Building the Kantorovich potential of three electrons on 11 sites of a body-centred cubic lattice

A finite lattice model has three electrons, at most one per site. With coordinates in units of 1/√3, the sites are A (1,1,0), B (0,0,1), C (2,0,1), D (2,2,1), E (4,2,1), F (1,1,2), G (3,1,2), H (1,3,2), J (3,3,2), K (2,0,3), L (2,2,3). The Coulomb pair energy 60/r is rounded to w = 60, 52, 37, 31, 30, 24, 23 at squared distances r² = 1, 4/3, 8/3, 11/3, 4, 19/3, 20/3. The mean occupations are ρ = A 0.15, B 0.15, C 0.1, D 0.15, E 0.1, F 0.4, G 0.3, H 0.45, J 0.4, K 0.45, L 0.35. A plan is a mixture of configurations (lists of occupied sites) with these means, and V is the least mean repulsion of any plan. No quantum state with these occupations has less.

The pair energies are
   B  C  D  E  F  G  H  J  K  L
A 60 60 60 31 52 37 37 30 31 31
B    52 37 23 60 31 31 24 37 30
C       52 37 60 60 31 31 52 37
D          52 60 60 60 60 37 52
E             31 60 31 60 30 37
F                52 52 37 60 60
G                   37 52 60 60
H                      52 31 60
J                         31 60
K                            52

Given any potential u on the sites, call a configuration's repulsion minus its sum of u its net energy. If c is the lowest of the 165 net energies, averaging gives V ≥ c + Σ u_i ρ_i. Start from the Hartree potential Σ_{j≠i} w_ij ρ_j, rounded: u = A 112, B 106, C 133, D 153, E 114, F 137, G 137, H 113, J 115, K 111, L 141. The lowest is CDL, with c = 141 − 133 − 153 − 141 = −286, so V ≥ −286 + 372.4 = 86.4.

If every lowest configuration has at most k electrons in a set S, but ρ(S) > k, raising u on S by δ gains δ(ρ(S) − k), until a fuller configuration ties. Each step scans many sets for an S with a large gain. It lists the configurations that are lowest, then one that ties with them soonest and its present net energy.
1. S = FGHJKL has ρ = 2.35 but gets 1 from CDL. FGJ has 3 there, at 141 − 137 − 137 − 115 = −248, so δ = 38/2 = 19. Now u = (112, 106, 133, 153, 114, 156, 156, 132, 134, 130, 160), c = −305, V ≥ 112.05.
2. S = ABEHJK has ρ = 1.7 but gets at most 1 from CDL, FGJ. BGH has 2 there, at 99 − 106 − 156 − 132 = −295, so δ = 10. Now u = (122, 116, 133, 153, 124, 156, 156, 142, 144, 140, 160), c = −315, V ≥ 119.05.
3. S = CL has ρ = 0.45 but gets none from BGH, FGJ. CJL has 2 there, at 128 − 133 − 144 − 160 = −309, so δ = 6/2 = 3. Now u = (122, 116, 136, 153, 124, 156, 156, 142, 144, 140, 163), c = −315, V ≥ 120.4.
4. S = BFHJKL has ρ = 2.2 but gets 2 from BGH, CJL, DKL, EFL, FGJ. FJK has 3 there, at 128 − 156 − 144 − 140 = −312, so δ = 3. Now u = (122, 119, 136, 153, 124, 159, 156, 145, 147, 143, 166), c = −321, V ≥ 121.
5. S = ACDFH has ρ = 1.25 but gets 1 from BGH, CJL, DKL, EFL, FGJ, FJK, HJK. CHL has 2 there, at 128 − 136 − 145 − 166 = −319, so δ = 2. Now u = (124, 119, 138, 155, 124, 161, 156, 147, 147, 143, 166), c = −323, V ≥ 121.5.
6. S = A has ρ = 0.15 but gets none from BGH, CHL, CJL, DKL, EFL, FGH, FGJ, FJK, HJK. AJK has 1 there, at 92 − 124 − 147 − 143 = −322, so δ = 1. Now u = (125, 119, 138, 155, 124, 161, 156, 147, 147, 143, 166), c = −323, V ≥ 121.65.
7. S = ABDFHJL has ρ = 2.05 but gets 2 from AJK, BGH, CHL, CJL, DKL, EFL, FGH, FGJ, FJK, HJK. BDL has 3 there, at 119 − 119 − 155 − 166 = −321, so δ = 2. Now u = (127, 121, 138, 157, 124, 163, 156, 149, 149, 143, 168), c = −327, V ≥ 121.75.

The lowest configurations can now be mixed into ρ, and such a plan attains the bound:
probability | configuration | repulsion | sum of u
0.15 | AJK | 30 + 31 + 31 = 92 | 419
0.15 | FGH | 52 + 52 + 37 = 141 | 468
0.1 | BGH | 31 + 31 + 37 = 99 | 426
0.1 | CHL | 31 + 37 + 60 = 128 | 455
0.1 | DKL | 37 + 52 + 52 = 141 | 468
0.1 | EFL | 31 + 37 + 60 = 128 | 455
0.1 | FJK | 37 + 60 + 31 = 128 | 455
0.1 | HJK | 52 + 31 + 31 = 114 | 441
0.05 | BDL | 37 + 30 + 52 = 119 | 446
0.05 | FGJ | 52 + 37 + 52 = 141 | 468
Hence V = 0.15·92 + 0.15·141 + 0.1·99 + 0.1·128 + 0.1·141 + 0.1·128 + 0.1·128 + 0.1·114 + 0.05·119 + 0.05·141 = 121.75, which is 64.35 below the mean field, Σ_{i<j} w_ij ρ_i ρ_j ≈ 186.1. Relative to that 64.35, the gap was 55% initially, 4.2% after step 2, 1.2% after step 4 and 0.16% after step 6.